Delsarte–Yudin bounds for 44 particles on the sphere S³ with the double-Gaussian potential exp(−r²) − 0.25 exp(−0.25r²)

N = 44 classical particles lie on the unit sphere in ℝ⁴, and r is the chord between two. The energy E sums exp(−r²) − 0.25 exp(−0.25r²) over all 946 pairs, and E₀ is its minimum. Particles may coincide.

Bounds, including those on the energy's second difference in N, are rounded outwards (lower ones down, upper ones up). Gaps and the slack on the trial come from the printed bounds.

Write exp(−r²) − 0.25 exp(−0.25r²) as f(t), with t = x·y = 1 − r²/2. The zonal polynomials of S³ are P₁ = t, P₂ = (4t² − 1)/3, P₃ = 2t³ − t, P₄ = (16t⁴ − 12t² + 1)/5, P₅ = (16t⁵ − 16t³ + 3t)/3, … By the addition theorem, each structure factor S_k = 1 + (1/22) Σ_pairs P_k(t) is a sum of squares. For h = Σ c_k P_k,
E = 968 c₀ − 22 h(1) + Σ_pairs (f − h) + 22 Σ_(k≥1) c_k S_k,
so E₀ ≥ 968 c₀ − 22 h(1) if h ≤ f and c₁, c₂, … ≥ 0. Numerically f = 0.0588 + 0.296 P₁ + 0.245 P₂ + 0.108 P₃ + 0.0331 P₄ + 0.00779 P₅ + 0.00149 P₆ + 0.000240 P₇ + (3.34×10⁻⁵) P₈ + … No coefficient with 1 ≤ k ≤ 20 is below −10⁻⁵.

Linear programs find h, and interval arithmetic proves h ≤ f. The dual optimum (uncertified) gives a particle w partners at each contact point t, and its first negative S_k shows the least degree worth trying next.
degree | t (w) with w ≥ 0.01 | f(t) | lower bound | next S_k ≤ −0.002 (k ≤ 20) | seconds
1 | −0.023 (43) | −0.021 | −19.6 | S₂ = −13 | 0.05
2 | −1 (8.4), 0.214 (34.6) | −0.074, 0.039 | 16.0 | S₃ = −14 | 0.05
3 | −0.52 (20.8), 0.443 (22.2) | −0.069, 0.139 | 36.30 | S₄ = −6.8 | 0.04
4 | −1 (2.9), −0.312 (23.1), 0.534 (17) | −0.074, −0.057, 0.196 | 39.623 | S₅ = −6.5 | 0.04
5 | −0.731 (9.8), −0.075 (20.5), 0.606 (12.7) | −0.074, −0.03, 0.249 | 40.3976 | S₆ = −2.9 | 0.05
7 | −0.893 (2.9), −0.518 (12.1), 0.061 (17.2), 0.636 (10.8) | −0.074, −0.069, −0.003, 0.274 | 40.46853 | S₁₀ = −2.3 | 0.06
10 | −1 (0.65), −0.784 (4.1), −0.474 (10.8), 0.068 (16.8), 0.637 (10.7) | −0.074, −0.074, −0.067, −0.002, 0.275 | 40.46867 | S₁₁ = −2.6 | 0.06
14 | −1 (0.55), −0.882 (1.6), −0.591 (10.2), −0.174 (7.2), 0.114 (13), 0.639 (10.5) | −0.074, −0.074, −0.071, −0.043, 0.009, 0.277 | 40.46891 | S₁₅ = −0.052 | 0.07
20 | −0.987 (0.79), …, −0.389 (0.24), −0.163 (7.2), 0.116 (12.8), 0.639 (10.5) | −0.074, …, −0.063, −0.042, 0.01, 0.277 | 40.46891 | – | 0.1

The best of 300 descents has, numerically, 16 kinds of site, with t from −1 to 0.735. Its S_k start 6×10⁻¹⁰, 2×10⁻⁷, 1.1×10⁻⁶, 0.00011, 0.00040, 0.026, 0.58, 4.4. Its verified energy gives 40.46891 ≤ E₀ ≤ 40.47269. Random positions average 55.67, so the correlation energy (the amount that the upper bound saves) is 15.20. Relative to the correlation energy, the gap is 395% at degree 1, 161% at 2, 27% at 3, 5.6% at 4, 0.49% at 5, 0.027% at 7, 0.026% at 10, 0.025% at 14 and 0.025% at 20.

A short certificate is exactly
h = 0.05883 + 0.2955 P₁ + 0.24459 P₂ + 0.10812 P₃ + 0.03297 P₄ + 0.00764 P₅ + 0.00137 P₆ + 0.00016 P₇,
with h ≤ f proved on 12 subintervals. It has h(1) = 0.74918 against f(1) = 0.75, so E₀ ≥ 40.46548. Its slack on the trial is 0.00721. From unrounded values, the S_k supply 41.5% of that, including S₆ (11.1%) and S₇ (28.3%). The table shares out the rest, assigning the trial's pairs to the nearest local minimum of f − h.
t | P₁, P₂, P₃, P₄, P₅, P₆, P₇ | f | h | pairs | share of slack
−0.97 | −0.97, 0.921, −0.855, 0.775, −0.682, 0.581, −0.475 | −0.073912 | −0.073917 | 53 | 4.7%
−0.468 | −0.468, −0.041, 0.263, −0.172, −0.041, 0.156, −0.097 | −0.066919 | −0.066922 | 261 | 18.0%
0.064 | 0.064, −0.328, −0.063, 0.19, 0.063, −0.129, −0.061 | −0.002748 | −0.002752 | 384 | 26.0%
0.646 | 0.646, 0.223, −0.107, −0.244, −0.192, −0.038, 0.101 | 0.283184 | 0.283183 | 248 | 9.8%

The same h gives E₀ ≥ 0.029415N² − 0.37459N for every N.
N | lower | upper
42 | 36.15528 | 36.16413
43 | 38.28096 | 38.29050
44 | 40.46548 | 40.47269
45 | 42.70882 | 42.71499
46 | 45.01100 | 45.01783
With the best bounds for 44, this puts E₀(45) − 2E₀(44) + E₀(43) between 0.044 and 0.068.